Seven particles with springs and Coulomb repulsion in two dimensions: the lowest level of each permutation symmetry

Seven particles of equal mass move in the two-dimensional continuum at zero total momentum, with H = Σpᵢ²/2m + Σv(rᵢⱼ) over 21 pairs and v(r) = r² + 0.5/r. Units are ħ = m = 1. Functions of their positions are sorted by Young diagrams, from the symmetric [7] to the antisymmetric [1,1,1,1,1,1,1]. Bound the bottom E of the spectrum for each diagram. Which orderings follow?

Bounds and ranges are rounded outwards (lower ends down, upper ends up). Gaps come from the printed numbers.

Pairs. At zero total momentum H is the sum over pairs of ap² + v with a = 2/7 (Hall–Post), so an even pair is above that operator's lowest even level, and an odd pair above its lowest odd one. These are at least 2.053 and 2.717. On average, even pairs outnumber odd ones by the diagram's content, Σ(column − row).
Stars. H is also half the sum, over each choice of a central particle, of the others moving independently around it in ap² + v with a = 1/6 (Lévy-Leblond). They must fill its levels as if each column of the diagram were one kind of fermion. Let Fₙ be the sum of the lowest n states; labels such as 1p count the levels within a partial wave. A column of length n then contributes [(7 − n)Fₙ + nFₙ₋₁]/2. The lowest states are at or above 1.858 (1s), 2.282 (1p ×2), 2.953 (1d ×2) and 3.352 (2s).
diagram | content | even, odd pairs | pairs: E ≥
[7] | 21 | 21, 0 | 43.11
[6,1] | 14 | 17.5, 3.5 | 45.43
[5,2] | 9 | 15, 6 | 47.09
[5,1,1] | 7 | 14, 7 | 47.76
[4,3] | 6 | 13.5, 7.5 | 48.09
[4,2,1] | 3 | 12, 9 | 49.08
[4,1,1,1] | 0 | 10.5, 10.5 | 50.08
[3,3,1] | 1 | 11, 10 | 49.75
[3,2,2] | −1 | 10, 11 | 50.41
[3,2,1,1] | −3 | 9, 12 | 51.08
[3,1,1,1,1] | −7 | 7, 14 | 52.40
[2,2,2,1] | −6 | 7.5, 13.5 | 52.07
[2,2,1,1,1] | −9 | 6, 15 | 53.07
[2,1,1,1,1,1] | −14 | 3.5, 17.5 | 54.73
[1,1,1,1,1,1,1] | −21 | 0, 21 | 57.05
Stars beat pairs for none of these; for [1,1,1,1,1,1,1] they give 3.5 F₆ ≥ 54.88.

Upper bounds come from one determinant for each column, a product that has exactly that symmetry because the columns fill nested sets of oscillator orbitals, the lowest being exp(−r²/2s), filled in the order x, y, xx, xy, …. With Q quanta, their internal kinetic energy is (Q + 6)/2s, and their potential energy is a sum of Talmi integrals Iₖ, the means of v in the densities r²ᵏ exp(−r²/2s). As v is convex in r², any tangent α + λr² lies below it, and that solvable problem bounds E from the same side (envelope theory). The gap to the best lower bound is relative to the trial state's kinetic energy.
diagram | Q | ⟨V⟩ | s | E ≤ | envelope: E ≥ | gap
[7] | 0 | 21I₀ | 0.415 | 45.09 | 35.82 | 27%
[6,1] | 1 | (35/2)I₀ + (7/2)I₁ | 0.384 | 47.40 | 38.73 | 22%
[5,2] | 2 | (59/4)I₀ + (11/2)I₁ + (3/4)I₂ | 0.362 | 49.85 | 41.78 | 25%
[5,1,1] | 2 | 14I₀ + 7I₁ | 0.361 | 49.55 | 41.78 | 16%
[4,3] | 3 | (51/4)I₀ + 6I₁ + (9/4)I₂ | 0.346 | 52.49 | 44.93 | 34%
[4,2,1] | 3 | (23/2)I₀ + (17/2)I₁ + I₂ | 0.344 | 51.99 | 44.93 | 22%
[4,1,1,1] | 4 | (81/8)I₀ + 10I₁ − (11/8)I₂ + (9/4)I₃ | 0.333 | 54.96 | 48.15 | 33%
[3,3,1] | 4 | (39/4)I₀ + (17/2)I₁ + (11/4)I₂ | 0.332 | 54.65 | 48.15 | 33%
[3,2,2] | 4 | 9I₀ + 10I₁ + 2I₂ | 0.331 | 54.35 | 48.15 | 26%
[3,2,1,1] | 5 | (131/16)I₀ + (181/16)I₁ − (27/16)I₂ + (51/16)I₃ | 0.323 | 57.57 | 51.44 | 36%
[3,1,1,1,1] | 6 | (25/4)I₀ + (107/8)I₁ − (7/2)I₂ + (39/8)I₃ | 0.315 | 60.19 | 54.78 | 28%
[2,2,2,1] | 6 | 6I₀ + (99/8)I₁ − (3/4)I₂ + (27/8)I₃ | 0.314 | 59.98 | 54.78 | 27%
[2,2,1,1,1] | 7 | (79/16)I₀ + (221/16)I₁ − (63/16)I₂ + (99/16)I₃ | 0.308 | 63.03 | 58.16 | 23%
[2,1,1,1,1,1] | 8 | 3I₀ + 17I₁ − 8I₂ + 9I₃ | 0.302 | 65.68 | 61.58 | 18%
[1,1,1,1,1,1,1] | 11 | (173/8)I₁ − (39/2)I₂ + (207/8)I₃ − (53/4)I₄ + (25/4)I₅ | 0.291 | 74.88 | 72.00 | 9.9%

What follows. The bounds order 75 of the 105 pairs of diagrams, through chains of these steps: [7] is below [6,1] and [5,2]; [6,1] is below [5,1,1], [4,3] and [4,2,1]; [5,2] is below [4,1,1,1], [3,2,2] and [3,2,1,1]; [5,1,1] is below [4,1,1,1], [3,3,1], [3,2,2] and [3,2,1,1]; [4,3], [4,2,1], [3,3,1] and [3,2,2] are below [3,1,1,1,1], [2,2,2,1] and [2,2,1,1,1]; [4,1,1,1] and [3,2,1,1] are below [2,2,1,1,1] and [2,1,1,1,1,1]; and more. The step from [7] to [6,1] costs between 0.34 and 4.3.